Two unequal rooms joined by one door

The hard box 0 < x < 7, 0 < y < 3 has a thin hard wall at x = 4, open for 0 < y < 2. Bound the lowest levels of the continuum −∇².

Bounds, including those on the lowest level's shift, are rounded outwards (lower ones down, upper ones up). Gaps, percentages and the shift come from the printed numbers.

Without the wall, the first levels are 58π²/441 = 1.298 and 85π²/441 = 1.902. With the door shut, the first is 25π²/144 = 1.7135. At energy E, the mode sin qy with q = mπ/3 has κ = √(q² − E), and with unit value at the wall and zero at both ends, its slope drops there by D = κ(coth 4κ + coth 3κ).

Weinstein's method lowers the levels by relaxing ψ = 0 on the wall to the single condition ∫gψ dy = 0. Take g = 6 on (2, 2.25) and 1 on (2.25, 3), so that G = ∫g sin qy dy = [6 cos(2q) − 5 cos(9q/4) − cos(3q)]/q. At E = 1.51:

m | κ | D | G | G²/D ≤
1 | 0.64294i | −1.244 | 1.4663 | −1.728
2 | 1.696 | 3.392 | −1.910 | 1.076
3 | 2.8913 | 5.783 | 1.103 | 0.211
4 | 4.0045 | 8.009 | 0.239 | 0.008
5 | 5.090 | 10.18 | −1.057 | 0.110
6 | 6.162 | 12.32 | 0.796 | 0.052
7 | 7.227 | 14.45 | 0.209 | 0.004
8 | 8.287 | 16.57 | −1.074 | 0.070
9 | 9.344 | 18.69 | 1.118 | 0.067
10 | 10.40 | 20.80 | −0.382 | 0.008

The later terms add at most 0.084, for a total of at most −0.038. A negative total means that the constraint removes the one level below E, so λ₁ ≥ 1.51. From above, let ψ solve −∇²ψ = Eψ in each room. Across the door it is piecewise linear, with 0 at the ends and 1 at 1 and 1 at 1.5. Its transform is F = [sin(q) + 2 sin(3q/2) − 2 sin(2q)]/q². At E = 1.55:

m | κ | D | F | F²D ≤
1 | 0.67333i | −1.725 | 1.034 | −1.844
2 | 1.6842 | 3.369 | 0.5923 | 1.182
3 | 2.8844 | 5.769 | −0.2026 | 0.237
4 | 3.9995 | 7.999 | −0.148 | 0.176
5 | 5.086 | 10.17 | 0.1045 | 0.112
7 | 7.224 | 14.45 | −0.0533 | 0.042
8 | 8.285 | 16.57 | 0.037 | 0.023
9 | 9.342 | 18.68 | 0.023 | 0.010
10 | 10.40 | 20.80 | −0.024 | 0.012
11 | 11.45 | 22.90 | −0.009 | 0.002

The modes that the table skips have F = 0. The later terms add at most 0.026, for a total of at most −0.022. This has the sign of ∫|∇ψ|² − Eψ², so λ₁ ≤ 1.55. With several functions of each kind the sums become matrices, whose negative eigenvalues count the levels. The first row below starts afresh, with a constant g on each piece of wall and a single hat function in each door, and later rows subdivide these, most finely near the wall's tips.

functions g, ψ | λ₁ | λ₂ | λ₃ | λ₄ | λ₁'s gap/shift | time
1, 1 | 1.47 to 1.59 | 1.949 to 2.007 | 3.02 to 3.15 | 4.362 to 4.430 | 64% | 0.1 s
3, 3 | 1.514 to 1.538 | 1.966 to 1.979 | 3.062 to 3.091 | 4.380 to 4.412 | 13% | 0.1 s
6, 6 | 1.5218 to 1.5276 | 1.970 to 1.974 | 3.070 to 3.078 | 4.385 to 4.391 | 3.1% | 0.1 s
13, 13 | 1.52413 to 1.52465 | 1.971 to 1.972 | 3.073 to 3.074 | 4.386 to 4.388 | 0.28% | 0.2 s

The shift of λ₁ from the shut room is 0.1888 to 0.1894, and the table divides by the first. That is 45% of what removing the wall would give, with 67% of it open.